A spin-6 Bose gas with collision energies 5, 8, 7, 0, 1, 3, 1: bounds for all particle numbers

N bosons of spin f = 6 share one spatial mode, so each has 13 states. With n_F the number of pairs of total spin F = 0, 2, 4, 6, 8, 10, 12,
H = 5 n₀ + 8 n₂ + 7 n₄ + n₈ + 3 n₁₀ + n₁₂.
Bound the ground-state energy E_N for every N, and the energy per pair e = lim 2E_N/N².

Bounds are rounded outwards (lower ones down, upper ones up), and the certificate's constant and x_F terms down. Gaps and percentages come from the printed numbers.

The energy per pair is linear in the fractions x_F of pairs with each F, and any condensate bounds it from above. In one Zeeman state the x_F are squared Clebsch–Gordan coefficients, and the energies are about 1 for |6⟩, 1.957 for |5⟩, 1.503 for |4⟩, 1.140 for |3⟩, 2.423 for |2⟩, 2.936 for |1⟩ and 2.831 for |0⟩. The lowest has x = (0, 0, 0, 0, 0, 0, 1). Among all superpositions of two Zeeman states, the following have the two lowest interior minima. The state √p |6⟩ + √(1 − p) |−2⟩ has at most p² + 2.4229 (1 − p)² + 1.9385 p(1 − p), which is at most 1.000 at p = 0.979. The state √p |5⟩ + √(1 − p) |3⟩ has (45/23) p² + (8467/7429) (1 − p)² + (886/437) p(1 − p), which is at most 1.125 at p = 0.118. Varying all 13 amplitudes gives e ≤ 1.000, with x ≈ (0, 0, 0.002, 0.018, 0.018, 0.003, 0.959).

For k = 1, …, 12, the rank-k multipole's square, N + 2 Σ R_k(F) n_F with the 6j symbol R_k(F) = 13{6 6 F; 6 6 k}, isn't negative. So G_k = Σ R_k(F) x_F ≥ −1/(N − 1), which tends to 0. Minimizing over the x_F under such conditions bounds e from below. Start from e ≥ 0 at x₆ = 1, and each time impose the violated one that gains most. Only the closest runners-up are named, and bounds come from the unrounded minima.
1. G₅ = (−5236 x₀ − 578 x₂ + 2320 x₄ − 903 x₆ − 930 x₈ + 1749 x₁₀ + 484 x₁₂)/5236 is −0.172 there. Imposing G₅ ≥ 0 gives e ≥ 0.651, at x₆ ≈ 0.349 and x₁₂ ≈ 0.651. In its place, G₇ (which was −0.076) would give 0.500, G₈ (which was −0.33) would give 0.469 and G₄ (which was −0.27) would give 0.432.
2. G₈ = (49742 x₀ − 23902 x₂ + 17461 x₄ − 16485 x₆ + 18657 x₈ + 6193 x₁₀ + 121 x₁₂)/49742 is −0.114 there. Imposing G₈ ≥ 0 gives e ≥ 0.814, at x₆ ≈ 0.186, x₈ ≈ 0.160 and x₁₂ ≈ 0.654. In its place, G₇ (which was −0.020) would give 0.767.
All 12 now hold. As Σ x_F = 1,
5 x₀ + 8 x₂ + 7 x₄ + x₈ + 3 x₁₀ + x₁₂ ≥ 0.8135 + 1.97 G₅ + 1.43 G₈ + 4.7265 x₀ + 8.0911 x₂ + 4.8116 x₄ + 1.3504 x₁₀,
so for every N, 0.8135 N(N − 1) − 3.4 N ≤ 2E_N ≤ 1.000 N(N − 1). This certificate is rounded. The unrounded one, which isn't printed, proves the stronger 0.814.

Unrounded, the best condensate has, for k ≤ 8, G₁ ≈ 0.81, G₂ ≈ 0.59, G₃ ≈ 0.39, G₄ ≈ 0.20, G₅ ≈ 0.084, G₆ ≈ 0.034, G₇ ≈ 0.011, G₈ ≈ 0.0043. With its energy rounded up to 1.000, the excess of 0.1865 over 0.8135 comes from the certificate's terms (multiplier times value in the unrounded state), led by 1.97·0.0843 for G₅ (89%), 4.8116·0.00174 for x₄ (4%), 1.43·0.00431 for G₈ (3%) and 1.3504·0.00329 for x₁₀ (2%). The other 2% is rounding.

Any q of the bosons have at least the q-particle ground energy, so that energy per pair also bounds e. It can be taken for the plain H, or after subtracting the best multiples of the G_k.
q | levels | e ≥, plain | e ≥, with G_k | gap | time
2 | 7 | 0.000 | 0.814 | 14% | 1 ms
3 | 25 | 0.000 | 0.814 | 14% | 90 ms
4 | 86 | 0.687 | 0.836 | 12% | 0.2 s
6 | 676 | 0.844 | 0.896 | 7.8% | 1 s
Gaps are shares of 213/91 − 1.000, the gain over the mean pair energy. So 0.896 ≤ e ≤ 1.000, with the lower bound from the row q = 6, whose own certificate isn't printed.

At finite N, the bounds on E_N are:
N | ≥ (same certificate) | ≥ (linear program at this N) | ≤ (diagonalization) | ≤ (condensate)
4 | −2.0 | 0.7 | 4.2 | 6.0
5 | −0.4 | 2.0 | 8.2 | 10.0
6 | 2.0 | 4.3 | 12.7 | 15.0
8 | 9.1 | 10.7 | 26.0 | 28.0
9 | 13.9 | 14.8 | 34.0 | 36.0